Building Bazley's bound for ¹A₁′, ³E′ and ¹E′ in He₆¹⁰⁺ (triangle with its midpoints, R = 1.25 bohr)

Two electrons move in the continuum around fixed nuclei: He(1), He(2) and He(3) form an equilateral triangle of side 2R, and He(4), He(5) and He(6) are the midpoints of the sides opposite them, in that order, where R = 1.25. In atomic units Ĥ = h₁ + h₂ + 1/r₁₂, with h = −∇²/2 − 2/r_He(1) − 2/r_He(2) − 2/r_He(3) − 2/r_He(4) − 2/r_He(5) − 2/r_He(6). Energies omit the nuclear repulsion, 9·4/1.25 + 3·4/2.165 + 3·4/2.5 ≈ 39.143. The point group is D3h, with He(1) at (1.44, 0, 0) and He(4) at (−0.72, 0, 0) and the others placed by symmetry. In each of the sectors ¹A₁′ (totally symmetric), ³E′ (transforming like x) and ¹E′, the levels are E₀ ≤ E₁ ≤ …, with each multiplet counted once. Which configurations carry the lower bound on E₀?

Bounds are rounded outwards (lower ones down, upper ones up). Gaps and percentages come from the printed numbers.

The states of h below −3.54 are counted by the eigenvalues above 1 of its Birman–Schwinger kernel. Expanding that in 1710 Sturmians, with a bound on the rest, shows that eigenvalue number 24 is at most 0.968, so there are only 23: 5×a₁′ + 5×e′ + 3×a₂″ + 2×e″ + a₂′. Gaussian orbitals |i⟩ approximate those, and e″ + 2×e′ + 2×a₁′ + a₂′ more, marked °, allow for correlation. Bounds on their residuals prove h ≥ Σ eᵢ|i⟩⟨i| − 3.54(1 − P), where P projects on all 32. These are the main ones used below, with their radius about the centre of charge, their mean inverse distance from each kind of centre (which shows where they sit) and their e:

orbital | √⟨r²⟩ | ⟨1/r_He(1)⟩ | ⟨1/r_He(4)⟩ | e
1a₁′ | 0.858 | 0.72 | 1.33 | −10.202
1e′ | 1.11 | 0.79 | 1.18 | −8.613
2e′ | 1.38 | 0.93 | 0.96 | −7.049
2a₁′ | 1.49 | 1.02 | 0.79 | −6.967
1a₂″ | 1.2 | 0.62 | 0.88 | −6.620
1e″ | 1.5 | 0.61 | 0.73 | −5.229
3a₁′ | 1.7 | 0.60 | 0.68 | −5.068
3e′ | 1.8 | 0.63 | 0.74 | −4.993
5a₁′ | 2.4 | 0.51 | 0.54 | −3.862
6e′° | 1.9 | 0.72 | 0.77 | −3.073

Without repulsion a configuration has its bare energy, the sum of its e. A state with an electron outside P is only known to lie above −10.202 − 3.54 = −13.742, a ceiling on every bound from these orbitals. Bazley's projection restores part of the repulsion: by Cauchy–Schwarz, 1/r₁₂ is at least the operator that is (Q r₁₂ Q)⁻¹ on a set Q of configurations and 0 elsewhere, so that replacement lowers every level. A bound is set either by an eigenvalue of the matrix inside Q or by something left outside. Q starts from the lowest configuration. Each later step adds the lowest one outside if that holds the bound down, and otherwise the one that gains most at that step. The first few give a certificate: with their bare energies D on a diagonal and a rounded matrix M ≥ Q r₁₂ Q, completing squares in D + M⁻¹ − x leaves as many negative ones as there are eigenvalues below x. That is done with the exact M⁻¹ and shown rounded, without terms under 0.0005, and rounding M and x can leave it a little below the table's row for the same configurations. The conclusions use each table's last row, and not these short certificates.

¹A₁′ has 7·8/2 (a₁′⊗a₁′) + 7·8/2 (e′⊗e′) + 3·4/2 (a₂″⊗a₂″) + 3·4/2 (e″⊗e″) + 2·3/2 (a₂′⊗a₂′) = 71 configurations. From above, 128 correlated Gaussians give −19.3255, which leaves 1.0785 to recover from bare (1a₁′)².

added to Q | its bare energy | bound set by | E₀ ≥ | recovered
(1a₁′)² | −10.202 − 10.202 = −20.404 | Q's matrix | −19.506 | 83.3%
(1e′)² | −8.613 − 8.613 = −17.226 | Q's matrix | −19.458 | 87.7%
1a₁′ 2a₁′ | −10.202 − 6.967 = −17.169 | Q's matrix | −19.435 | 89.8%
1a₁′ 3a₁′ | −10.202 − 5.068 = −15.270 | Q's matrix | −19.426 | 90.7%
1e′ 3e′ | −8.613 − 4.993 = −13.606 | Q's matrix | −19.418 | 91.4%
1e′ 2e′ | −8.613 − 7.049 = −15.662 | Q's matrix | −19.412 | 92.0%
(1a₂″)² | −6.620 − 6.620 = −13.240 | Q's matrix | −19.408 | 92.4%
all 71 |  | Q's matrix | −19.370 | 95.9%

For the first three, with x = −19.437:

rows of M | rows of M⁻¹, to four decimals | diagonal of D + M⁻¹ − x
1.114  −0.323  0.269 | 0.9884  0.2017  −0.1338 | 0.0214
−0.323  1.398  −0.279 | 0.2017  0.7828  0.1048 | 2.9938
0.269  −0.279  1.567 | −0.1338  0.1048  0.6798 | 2.9478

The quadratic form is about 2.994(v₂ + 0.067v₁ + 0.035v₃)² + 2.944(v₃ − 0.048v₁)² + 0.0011v₁². Outside Q nothing is below 1e′ 2e′ at −15.662, so E₀ ≥ −19.437, against the table's −19.435.

³E′ has 7·7 (a₁′⊗e′) + 7·6/2 (e′⊗e′) + 7·2 (e′⊗a₂′) + 3·3 (a₂″⊗e″) + 3·2/2 (e″⊗e″) = 96 configurations. From above, 128 correlated Gaussians give −18.0857, which leaves 0.7293 to recover from bare 1a₁′ 1e′.

added to Q | its bare energy | bound set by | E₀ ≥ | recovered
1a₁′ 1e′ | −10.202 − 8.613 = −18.815 | Q's matrix | −18.159 | 89.9%
1e′ 2a₁′ | −8.613 − 6.967 = −15.580 | Q's matrix | −18.141 | 92.4%
1e′ 2e′ | −8.613 − 7.049 = −15.662 | Q's matrix | −18.131 | 93.8%
1a₁′ 3e′ | −10.202 − 4.993 = −15.195 | Q's matrix | −18.124 | 94.7%
1e′ 3a₁′ | −8.613 − 5.068 = −13.681 | Q's matrix | −18.122 | 95.0%
1e′ 5a₁′ | −8.613 − 3.862 = −12.475 | Q's matrix | −18.120 | 95.3%
1a₁′ 2e′ | −10.202 − 7.049 = −17.251 | Q's matrix | −18.119 | 95.4%
all 96 |  | Q's matrix | −18.098 | 98.3%

For the first three, with x = −18.132:

rows of M | rows of M⁻¹, to four decimals | diagonal of D + M⁻¹ − x
1.523  −0.297  −0.229 | 0.6901  0.1051  0.0862 | 0.0071
−0.297  1.834  0.141 | 0.1051  0.5649  −0.0334 | 3.1169
−0.229  0.141  1.662 | 0.0862  −0.0334  0.6164 | 3.0864

The quadratic form is about 3.117(v₂ + 0.034v₁ − 0.011v₃)² + 3.086(v₃ + 0.028v₁)² + 0.0010v₁². Outside Q nothing is below 1a₁′ 2e′ at −17.251, so E₀ ≥ −18.132, against the table's −18.131.

¹E′ has 7·7 (a₁′⊗e′) + 7·8/2 (e′⊗e′) + 7·2 (e′⊗a₂′) + 3·3 (a₂″⊗e″) + 3·4/2 (e″⊗e″) = 106 configurations. From above, 128 correlated Gaussians give −17.6853, which leaves 1.1297 to recover from bare 1a₁′ 1e′.

added to Q | its bare energy | bound set by | E₀ ≥ | recovered
1a₁′ 1e′ | −10.202 − 8.613 = −18.815 | Q's matrix | −17.877 | 83.0%
1e′ 2e′ | −8.613 − 7.049 = −15.662 | Q's matrix | −17.838 | 86.5%
1a₁′ 3e′ | −10.202 − 4.993 = −15.195 | Q's matrix | −17.814 | 88.6%
1a₁′ 2e′ | −10.202 − 7.049 = −17.251 | Q's matrix | −17.807 | 89.2%
1a₁′ 6e′° | −10.202 − 3.073 = −13.275 | Q's matrix | −17.799 | 89.9%
2e′ 2a₁′ | −7.049 − 6.967 = −14.016 | Q's matrix | −17.795 | 90.3%
1a₂″ 1e″ | −6.620 − 5.229 = −11.849 | Q's matrix | −17.790 | 90.7%
all 106 |  | Q's matrix | −17.746 | 94.6%

For the first three, with x = −17.815:

rows of M | rows of M⁻¹, to four decimals | diagonal of D + M⁻¹ − x
1.067  −0.296  −0.250 | 1.0176  0.1797  0.1303 | 0.0176
−0.296  1.602  0.102 | 0.1797  0.6582  −0.0123 | 2.8112
−0.250  0.102  1.812 | 0.1303  −0.0123  0.5705 | 3.1905

The quadratic form is about 3.191(v₃ + 0.041v₁ − 0.004v₂)² + 2.811(v₂ + 0.064v₁)² + 0.0007v₁². Outside Q nothing is below 1a₁′ 2e′ at −17.251, so E₀ ≥ −17.815, against the table's −17.814.

Taking out of the full Q every configuration with an orbital of one symmetry lowers the bounds by:

orbitals | ¹A₁′ | ³E′ | ¹E′
a₁′ | 1.034 (to bare (1a₁′)²) | 0.717 (to bare 1a₁′ 1e′) | 1.069 (to bare 1a₁′ 1e′)
e′ | 0.069 | 0.717 (to bare 1a₁′ 1e′) | 1.069 (to bare 1a₁′ 1e′)
a₂″ | 0.008 | 0.002 | 0.009
e″ | 0.002 | 0.002 | 0.009
a₂′ | under 0.001 | 0.001 | 0.003

The full bounds took 27 s. In the vector that attains each (uncertified), the slack comes from the projected repulsion and from replacing h by e. Those two parts reach from the unrounded bound up to that vector's own true energy, and so need not add up to the gap to the Gaussians' upper bound. That gap is also given relative to the ionization energy (the ion's ground energy, from a separate trial function, less this level's upper bound: −10.200 + 19.325 = 9.125 for ¹A₁′, −10.200 + 18.085 = 7.885 for ³E′, −10.200 + 17.685 = 7.485 for ¹E′).

sector | leading weights | true − projected repulsion | ⟨h₁ + h₂⟩ − bare | gap
¹A₁′ | (1a₁′)² 0.985, (1e′)² 0.0082, 1a₁′ 2a₁′ 0.0045 | 1.0313 − 0.9830 = 0.0483 | 0.0032 | 0.0445 (0.49%)
³E′ | 1a₁′ 1e′ 0.994, 1e′ 2a₁′ 0.0015, 1a₁′ 2e′ 0.0014 | 0.7111 − 0.7014 = 0.0097 | 0.0033 | 0.0123 (0.16%)
¹E′ | 1a₁′ 1e′ 0.975, 1a₁′ 2e′ 0.012, 1e′ 2e′ 0.0069 | 1.0756 − 1.0071 = 0.0685 | 0.0036 | 0.0607 (0.81%)